Weighted cluster bounds for the extended Hubbard model on the kagome lattice at n = 1

Spin-½ electrons move on an infinite two-dimensional lattice with sites A, B and C in each cell. Each cell's bonds, with the far end's cell offset in brackets, are A–B, A–C, B–C, B–A(1,0), C–A(0,1), B–C(1,−1). Each site has four bonds.

  H = Σ_bonds [−t T_ij + V q_i q_j] + Σ_sites (U/2) q_i²,

with T_ij = Σ_σ (c†_iσ c_jσ + h.c.) and q_i = n_i − 1. Here t = 1, V = 3 and U = 4. There is n = 1 electron per site, and e is the ground-state energy per site. How well do clusters of 2 to 9 sites bound e from below?

Bounds are rounded outwards (lower ones down, upper ones up), and levels are rounded down unless marked “about”. Unless stated otherwise, gaps and percentages come from the printed numbers.

Single bonds. Sharing each site's terms equally among its bonds writes H as a sum of two-site operators h.
  6 per cell: h = −T_12 + 3 q_1 q_2 + 0.5(q_1² + q_2²). Its covalent and even ionic singlets form [[0, −2], [−2, −2]]. With N = 0 to 4 electrons the lowest levels are 4, −0.5, −1 − √5 ≥ −3.2361, −0.5 and 4.
A bond holds N = 2 on average, and that level lies on the levels' lower convex hull, so e ≥ 2 × [−3.2361] = −6.4722.

Upper bounds come from trial states. Uncorrelated sites, filled at random so as to minimize just the on-site terms, have energy 0. A Hartree–Fock state in a doubled cell (local spins up to 0.10, hardly any net spin, densities that differ by up to 1.44 on equivalent sites) gives e ≤ −1.3571. Separate strips holding 8/9 of the bonds, in matrix-product states of bond dimension 120, give e ≤ −1.4060. A gap is the distance from a lower bound to −1.4060, relative to the energy 1.4060 gained over the uncorrelated sites.

Anderson's clusters. Averaging a ground state over the lattice's symmetries keeps its energy and gives equivalent terms equal means. All sites are equivalent. So if a cluster operator h has the same total coefficient, for each type of term, as one cell of H − μ Σ q_i, then 3e = ⟨h⟩, which is at least the lowest level λ of h over all sectors of particle number and Sᶻ. Each bound has its own best μ, and a cluster's means refer to a mixture of the lowest states of h with the right density. The table gives the lower bound on e when each total is shared equally, and when the shares are optimized. Sites are named by position, so B10 is site B of cell (1,0).
row | sites | shape | bonds | largest sector | equal weights | optimized | gap | seconds
(a) | A00 B00 C00 | triangle | 3 | 9 | −2.4785 | −2.4785 | 76% | <0.1
(b) | A00 B00 C00 A01 | triangle, one dangling site | 4 | 36 | −2.8437 | −2.2787 | 62% | 0.1
(c) | A01 B01 C01 C10 A11 | two triangles | 6 | 100 | −2.1418 | −2.0018 | 42% | 0.2
(d) | A01 B01 C01 A02 C10 A11 | two triangles, one dangling site | 7 | 400 | −2.4620 | −1.9920 | 42% | 0.7
(e) | A01 B01 C01 A10 B10 C10 A11 | three triangles | 9 | 1225 | −2.1000 | −1.9075 | 36% | 1
(f) | A01 B01 C01 A02 B02 C10 A11 C11 | two triangles, 6-ring | 10 | 4900 | −2.8438 | −1.9858 | 41% | 10
(g) | A01 B01 C01 A02 C10 A11 B11 C11 | three triangles, one dangling site | 10 | 4900 | −2.3167 | −1.9072 | 36% | 15
(h) | A01 B01 C01 A10 B10 C10 A11 B11 C11 | four triangles | 12 | 15876 | −2.0467 | −1.8122 | 29% | 28
With equal weights (b), (d), (f) and (g) each lose to some smaller cluster. Optimized, (c) with 5 sites beats every equal-weight row.

Number the sites as listed, from 1. Row (b) has bonds 12 13 23 34. Its optimized weights, at μ = 0.93, round to
  h = −1.23 T_12 − 3.35(T_13 + T_23)/2 − 1.42 T_34 + 2.8(q_1² + q_2²)/2 + 3.33 q_3² − 0.13 q_4² + 4.29 q_1 q_2 + 13.37(q_1 q_3 + q_2 q_3)/2 + 0.34 q_3 q_4 − 2.2(q_1 + q_2)/2 − 0.96 q_3 + 0.37 q_4.
With 0, 1, 2, … electrons the lowest levels are about 26.79, 7.47, −5.46, −6.837, −6.835, −6.837, −6.32, 4.20, 21.21. The proved minimum gives e ≥ −6.8370/3 = −2.2790. A separate certificate, not shown, has less rounded coefficients, and its own minimum over all particle numbers gives −2.2787.

Row (c) has bonds 12 13 23 24 25 45. Its optimized weights, at μ = 0.79, round to
  h = −5.47(T_12 + T_23 + T_24 + T_25)/4 − 0.53(T_13 + T_45)/2 + 3.06(q_1² + q_3² + q_4² + q_5²)/4 + 2.94 q_2² + 13.04(q_1 q_2 + q_2 q_3 + q_2 q_4 + q_2 q_5)/4 + 4.96(q_1 q_3 + q_4 q_5)/2 − 1.4(q_1 + q_3 + q_4 + q_5)/4 − 0.97 q_2.
The levels are about 26.37, 8.71, −3.49, −4.87, −6.006, −6.008, −6.004, −5.12, −4.50, 5.86, 21.63. The proved minimum gives e ≥ −6.0081/3 = −2.0027. A separate certificate with less rounded coefficients gives −2.0018.

Row (d) has bonds 12 13 23 25 26 34 56. Its optimized weights, at μ = 0.64, round to
  h = −1.25 T_12 − 0.25 T_13 − 1.32 T_23 − 2.72(T_25 + T_26)/2 − 0.19 T_34 − 0.27 T_56 + 0.78 q_1² + 3.23 q_2² + 0.87 q_3² − 0.01 q_4² + 1.13(q_5² + q_6²)/2 + 3.53 q_1 q_2 + 2.55 q_1 q_3 + 3.66 q_2 q_3 + 6.26(q_2 q_5 + q_2 q_6)/2 + 0.01 q_3 q_4 + 1.99 q_5 q_6 − 0.2 q_1 − 0.83 q_2 − 0.25 q_3 + 0.04 q_4 − 0.68(q_5 + q_6)/2.
The levels are about 25.92, 7.79, −4.31, −5.22, −5.971, −5.975, −5.980, −5.978, −5.80, −5.47, −4.94, 5.58, 22.08. The proved minimum gives e ≥ −5.9803/3 ≥ −1.9935. A separate certificate with less rounded coefficients gives −1.9920.

Row (e) has bonds 12 13 23 26 27 45 46 56 67. In its certificate, at μ = 0.63, h is the sum over rows of the coefficient times the average of the operators.
operators | equal share | mean at equal shares (uncertified) | optimized coefficient, rounded
T_ij, total −6:
  T_12, T_23, T_46, T_56 | 4/9 | 0.90 | −3.09
  T_13, T_45 | 2/9 | 1.12 | −0.37
  T_26 | 1/9 | 0.53 | −1.32
  T_27, T_67 | 2/9 | 1.06 | −1.22
q_i², total 6:
  q_1², q_3², q_4², q_5² | 4/7 | 0.49 | 0.83
  q_2², q_6² | 2/7 | 0.63 | 4.27
  q_7² | 1/7 | 0.44 | 0.9
q_i q_j, total 18:
  q_1 q_2, q_2 q_3, q_4 q_6, q_5 q_6 | 4/9 | −0.22 | 6.54
  q_1 q_3, q_4 q_5 | 2/9 | −0.21 | 1.68
  q_2 q_6 | 1/9 | −0.13 | 3.64
  q_2 q_7, q_6 q_7 | 2/9 | −0.23 | 6.14
q_i, total −1.89:
  q_1, q_3, q_4, q_5 | 4/7 | 0.06 | −0.83
  q_2, q_6 | 2/7 | −0.22 | −1.07
  q_7 | 1/7 | 0.18 | 0.01
The levels are about 25.89, 11.71, 1.35, −3.10, −5.54, −5.64, −5.723, −5.722, −5.723, −5.67, −5.48, −3.75, −0.07, 9.10, 22.11. The proved minimum gives e ≥ −5.7228/3 = −1.9076. A separate certificate with less rounded coefficients gives −1.9075. Equal weights let ⟨T_13⟩ exceed ⟨T_26⟩ by 0.59, and the optimum brings both to about 0.89.

Reweighting (e) gains 0.1925, or 28% of its gap at equal weights. By the unrounded bounds of separate runs, reweighting only T_ij gives 58% of that gain, only q_i gives 22%, only q_i² gives 18% and only q_i q_j gives 6%. Reweighting all but T_ij gives 61%, all but q_i gives 89%, all but q_i² gives 73% and all but q_i q_j gives 75%.

The gap 0.5015 of (e) splits among the terms of H by the difference of their uncertified means:
term | coefficient per site | mean in the bound | in the best trial state | part of the gap
T_ij | −2 | 0.8946 | 0.6783 | 0.433
q_i² | 2 | 0.5447 | 0.5755 | 0.062
q_i q_j | 6 | −0.2013 | −0.2001 | 0.007

Result: −1.8122 ≤ e ≤ −1.4060, a gap of 29%. The lower bound comes from row (h), by a separate certificate that is not shown. The best mean-field energy found, −1.3571, is too high by 0.0489 to 0.4551.